Temple–Kato bounds from the top down for a linear rotor in an axial field

(a) A linear rotor has H = L² + V with V = −4 cos θ − (1/4) cos²θ, in units of its rotational constant. E₀ < E₁ < … are its levels with L_z = 1. Starting from a crude lower bound on E₂, enclose E₁ and then E₀.
(b) As in (a), with V = −4 cos θ − (1/2) cos²θ.

Bounds are rounded outwards (lower ones down, upper ones up), and energy variances are rounded up. Gaps and percentages come from the rounded numbers as printed.

(a) Writing ψ = f(θ) sin θ e^(iϕ) turns H into −∇² + V on f, where ∇²f = f″ + 3f′ cot θ, with weight sin³θ, and V gains the constant 2. With c = cos θ ∈ [−1, 1] and the constant 2 included, V = −c²/4 − 4c + 2.

Without V, level n is n(n + 3). Since
  V + 9/4 = −c²/4 − 4c + 17/4 = (1 − c)(c/4 + 17/4) ≥ 0
min–max gives E₂ ≥ 10 − 9/4 = 31/4.

Write η for a state's mean energy and σ² for its variance. For χ = −1/3 + c + 2c²/3, (H − 6)χ = −c⁴/6 − 35c³/12 + c²/12 + 4c/3. Averaging over the normalized measure, ⟨cⁿ⁺²⟩/⟨cⁿ⟩ = (n + 1)/(n + 5) and odd moments vanish, so ⟨c²⟩ = 1/5, ⟨c⁴⟩ = 3/35, ⟨c⁶⟩ = 1/21 and ⟨c⁸⟩ = 1/33. Then
  ‖χ‖² = ⟨4c⁴/9 + 4c³/3 + 5c²/9 − 2c/3 + 1/9⟩ = 4/105 + 1/9 + 1/9 = 82/315
  (χ, (H − 6)χ) = ⟨−c⁶/9 − 19c⁵/9 − 101c⁴/36 + 35c³/18 + 47c²/36 − 4c/9⟩ = −1/189 − 101/420 + 47/180 = 29/1890
  ‖(H − 6)χ‖² = ⟨c⁸/36 + 35c⁷/36 + 407c⁶/48 − 67c⁵/72 − 373c⁴/48 + 2c³/9 + 16c²/9⟩ = 1/1188 + 407/1008 − 373/560 + 16/45 = 1565/16632
so η₁ = 6 + (29/1890)/(82/315) = 2981/492 and σ₁² = (1565/16632)/(82/315) − (29/492)² < 0.358. As (H − E₁)(H − 31/4) ≥ 0, E₁ ≥ 2981/492 − 0.358/(31/4 − 2981/492) > 5.8472.

Now E₁ ≥ 17/3 serves in Temple's inequality for the lowest level. For f = 1 + c + 2c²/5, (H − 1)f = −c⁴/10 − 37c³/20 + 3c²/20 + c + 1/5. With the same moments,
  ‖f‖² = ⟨4c⁴/25 + 4c³/5 + 9c²/5 + 2c + 1⟩ = 12/875 + 9/25 + 1 = 1202/875
  (f, (H − 1)f) = ⟨−c⁶/25 − 21c⁵/25 − 189c⁴/100 − 13c³/10 + 123c²/100 + 6c/5 + 1/5⟩ = −1/525 − 81/500 + 123/500 + 1/5 = 1481/5250
  ‖(H − 1)f‖² = ⟨c⁸/100 + 37c⁷/100 + 1357c⁶/400 − 151c⁵/200 − 1487c⁴/400 − 11c³/25 + 53c²/50 + 2c/5 + 1/25⟩ = 1/3300 + 1357/8400 − 4461/14000 + 53/250 + 1/25 = 7331/77000
so η = 1 + (1481/5250)/(1202/875) = 8693/7212 and σ² = (7331/77000)/(1202/875) − (1481/7212)² < 0.0272. Thus E₀ ≥ 8693/7212 − 0.0272/(17/3 − 8693/7212) > 1.1992.

Since E₀ ≤ 8693/7212, also (H − 8693/7212)(H − E₁) ≥ 0, and χ gives Kato's E₁ ≤ 2981/492 + 0.358/(2981/492 − 8693/7212) < 6.1328.

So 1.1992 ≤ E₀ ≤ 1.2054, a gap of 0.11% of the height above the bottom of the well (5.45). Numerically (uncertified) E₀ ≈ 1.20385. On the same scale the lower bound misses it by 0.085%, and the upper by 0.028%. The interval 5.8472 ≤ E₁ ≤ 6.1328, around the numerical 6.03087, is 5.9% of the numerical spacing.

(b) With c = cos θ ∈ [−1, 1] and the constant 2 included, V = −c²/2 − 4c + 2.

Without V, level n is n(n + 3). Since
  V + 5/2 = −c²/2 − 4c + 9/2 = (1 − c)(c/2 + 9/2) ≥ 0
min–max gives E₂ ≥ 10 − 5/2 = 15/2.

For χ = −1/3 + c + 2c²/3, (H − 6)χ = −c⁴/3 − 19c³/6 + c²/6 + 4c/3. Averaging over the normalized measure, ⟨cⁿ⁺²⟩/⟨cⁿ⟩ = (n + 1)/(n + 5) and odd moments vanish, so ⟨c²⟩ = 1/5, ⟨c⁴⟩ = 3/35, ⟨c⁶⟩ = 1/21 and ⟨c⁸⟩ = 1/33. Then
  ‖χ‖² = ⟨4c⁴/9 + 4c³/3 + 5c²/9 − 2c/3 + 1/9⟩ = 4/105 + 1/9 + 1/9 = 82/315
  (χ, (H − 6)χ) = ⟨−2c⁶/9 − 22c⁵/9 − 53c⁴/18 + 19c³/9 + 23c²/18 − 4c/9⟩ = −2/189 − 53/210 + 23/90 = −1/135
  ‖(H − 6)χ‖² = ⟨c⁸/9 + 19c⁷/9 + 119c⁶/12 − 35c⁵/18 − 101c⁴/12 + 4c³/9 + 16c²/9⟩ = 1/297 + 17/36 − 101/140 + 16/45 = 2281/20790
so η₁ = 6 + (−1/135)/(82/315) = 1469/246 and σ₁² = (2281/20790)/(82/315) − (7/246)² < 0.421. As (H − E₁)(H − 15/2) ≥ 0, E₁ ≥ 1469/246 − 0.421/(15/2 − 1469/246) > 5.6961.

Now E₁ ≥ 17/3 serves in Temple's inequality for the lowest level. For f = 1 + c + 3c²/8, (H − 1)f = −3c⁴/16 − 2c³ − 3c²/8 + c + 1/4. With the same moments,
  ‖f‖² = ⟨9c⁴/64 + 3c³/4 + 7c²/4 + 2c + 1⟩ = 27/2240 + 7/20 + 1 = 3051/2240
  (f, (H − 1)f) = ⟨−9c⁶/128 − 15c⁵/16 − 149c⁴/64 − 2c³ + 23c²/32 + 5c/4 + 1/4⟩ = −3/896 − 447/2240 + 23/160 + 1/4 = 171/896
  ‖(H − 1)f‖² = ⟨9c⁸/256 + 3c⁷/4 + 265c⁶/64 + 9c⁵/8 − 253c⁴/64 − 7c³/4 + 13c²/16 + c/2 + 1/16⟩ = 3/2816 + 265/1344 − 759/2240 + 13/80 + 1/16 = 713/8448
so η = 1 + (171/896)/(3051/2240) = 773/678 and σ² = (713/8448)/(3051/2240) − (95/678)² < 0.0424. Thus E₀ ≥ 773/678 − 0.0424/(17/3 − 773/678) > 1.1307.

Since E₀ ≤ 773/678, also (H − 773/678)(H − E₁) ≥ 0, and χ gives Kato's E₁ ≤ 1469/246 + 0.421/(1469/246 − 773/678) < 6.0587.

So 1.1307 ≤ E₀ ≤ 1.1402, a gap of 0.17% of the height above the bottom of the well (5.64). Numerically (uncertified) E₀ ≈ 1.13689. On the same scale the lower bound misses it by 0.11%, and the upper by 0.059%. The interval 5.6961 ≤ E₁ ≤ 6.0587, around the numerical 5.93880, is 7.6% of the numerical spacing.